Barta bounds for the 3dπ level of SiH¹⁴⁺ at R = 0.5

An electron in ℝ³ has H = −½Δ − 14/r_A − 1/r_B in atomic units, with A and B fixed 0.5 apart. With ξ = (r_A+r_B)/0.5 and η = (r_B−r_A)/0.5, 3dπ is ρe^(iφ)f(ξ)g(η), in cylindrical ρ and φ, where f has no node and g has one node. We enclose its energy E without any integral.

Bounds are rounded outwards (lower ones down, upper ones up). Gaps come from the printed bounds.

For E = −8p², 2r_Ar_B(H−E) acts on fg as the sum of
X = −(ξ²−1)∂² − 4ξ∂ + p²(ξ²−1) − 7.5ξ and Y = −(1−η²)∂² + 4η∂ + p²(1−η²) − 6.5η.
X's lowest eigenvalue α and Y's second β grow with p and cancel at 3dπ, so α + β ≥ 0 at some p proves E ≥ −8p². Barta's inequality, applied between the nodes, keeps them within the ranges of Xf/f and Yg/g for trial functions with the right numbers of nodes. These ratios have poles unless Xf and Yg vanish at the nodes.

From below, take p = 1.251, t = (ξ−1)/(ξ+1) in [0,1), and f = (ξ+1)^(0.998) e^(−1.251ξ)h(t). Then Xf/f has the term (2.502×2.998 − 7.5)ξ ≥ 0.000996, and the rest is −4.4930 − 1.9940t − [t(1−t)²h″ + (2 − 5.008t − 1.996t²)h′]/h. Put h = exp(∫v dt) with v = 0.308. That makes the rest
−5.1090 − 0.5464t + 0.8045t² − 0.0949t³,
whose turning and end values are −5.1090 at t = 0, −5.2059 at 0.36 and −4.9458 at 1. Adding the ξ term's 0.000996, α ≥ −5.205.
Put g = (η−0.445)exp(∫v dη) with v = ℓ + (η−0.445)(0.05 − 0.016η), where ℓ ≈ 1.1098 has the least degree that makes Yg vanish at 0.445. Then Yg/g = 1.5650 − 6.5η − 1.5650η² − (1−η²)(1.2398 + 0.0922η − 0.0315η² − 0.0018η³ + 0.0003η⁴) + 4η(1.0875 + 0.0571η − 0.016η²) − (−4.8877 − 2.2515η − 0.1η² + 0.032η³), the last bracket coming from differentiating the factor (η−0.445). That is
5.2129 + 0.0093η + 0.0348η² − 0.0019η³ − 0.0318η⁴ − 0.0018η⁵ + 0.0003η⁶,
whose turning and end values are 5.2106 at η = −1, 5.2168 at −0.71, 5.2123 at −0.14, 5.2282 at 0.76 and 5.2217 at 1. So β ≥ 5.210, α + β ≥ 0.005, and E ≥ −8(1.251)² ≥ −12.521. Here and below, coefficients are shown rounded, but each step and value uses the exact ones.

From above, take p = 1.23, and f = (ξ+1)^(1.04) e^(−1.23ξ)h(t). Then Xf/f has the term (2.46×3.04 − 7.5)ξ ≤ −0.0216, and the rest is −4.638 − 2.122t − [t(1−t)²h″ + (2 − 4.84t − 2.08t²)h′]/h. Put h = exp(∫v dt) with v = 0.31. That makes the rest
−5.258 − 0.717t + 0.837t² − 0.096t³,
whose turning and end values are −5.258 at t = 0, −5.421 at 0.47 and −5.235 at 1. Adding the ξ term's −0.0216, α ≤ −5.25.
Put g = (η−0.44)exp(∫v dη) with v = ℓ + (η−0.44)(0.04 − 0.01η), where ℓ ≈ 1.091 has the least degree that makes Yg vanish at 0.44. Then Yg/g = 1.513 − 6.5η − 1.513η² − (1−η²)(1.197 + 0.075η − 0.020η² − 0.0009η³ + 0.0001η⁴) + 4η(1.074 + 0.044η − 0.01η²) − (−4.880 − 2.203η − 0.08η² + 0.02η³)
= 5.196 − 0.078η − 0.039η² + 0.016η³ − 0.020η⁴ − 0.0009η⁵ + 0.0001η⁶,
whose turning and end values are 5.201 at η = −1, 5.223 at −0.59 and 5.075 at 1. So β ≤ 5.23, α + β ≤ −0.02, and E ≤ −8(1.23)² ≤ −12.10.

At p = 1.251, α's floor −5.205 becomes −6.49 without the coefficient 0.308. At p = 1.251, β's floor 5.210 becomes 3.93 with the node 0.445 at 0.395, 4.32 with the node 0.445 at 0.495, 4.92 without the coefficient 0.05 and 5.11 without the coefficient −0.016. Without (ξ+1)^(0.998), Xf/f would fall like −2.496ξ and give no bound.

Tuning p, the nodes and the polynomials in the two exponents, of the listed degrees in t and η, gives these bounds on E. It starts from a fit to the finite-difference results below. The slack is how far the floors lie under α and β at the true p.
degrees | lower | upper | gap/(−E) | slack under α, β | time
0, 1 | −14.8 | −11.0 | 30% | 1, 0.3 | 30 ms
0, 2 | −14.2 | −11.1 | 25% | 1, 0.04 | 60 ms
1, 3 | −12.51 | −12.27 | 1.9% | 0.01, 0.004 | 70 ms
1, 4 | −12.51 | −12.27 | 1.9% | 0.01, 0.0002 | 80 ms
2, 5 | −12.4829 | −12.4767 | 0.050% | 0.002, 2×10⁻⁵ | 80 ms
3, 7 | −12.47932 | −12.47885 | 0.0038% | 5×10⁻⁵, <10⁻⁶ | 0.1 s
4, 9 | −12.479252 | −12.479232 | 0.00016% | 8×10⁻⁶, <10⁻⁶ | 0.1 s

Finite differences, uncertified, give E ≈ −12.4792 and α = −β ≈ −5.214, with g vanishing at η ≈ 0.444.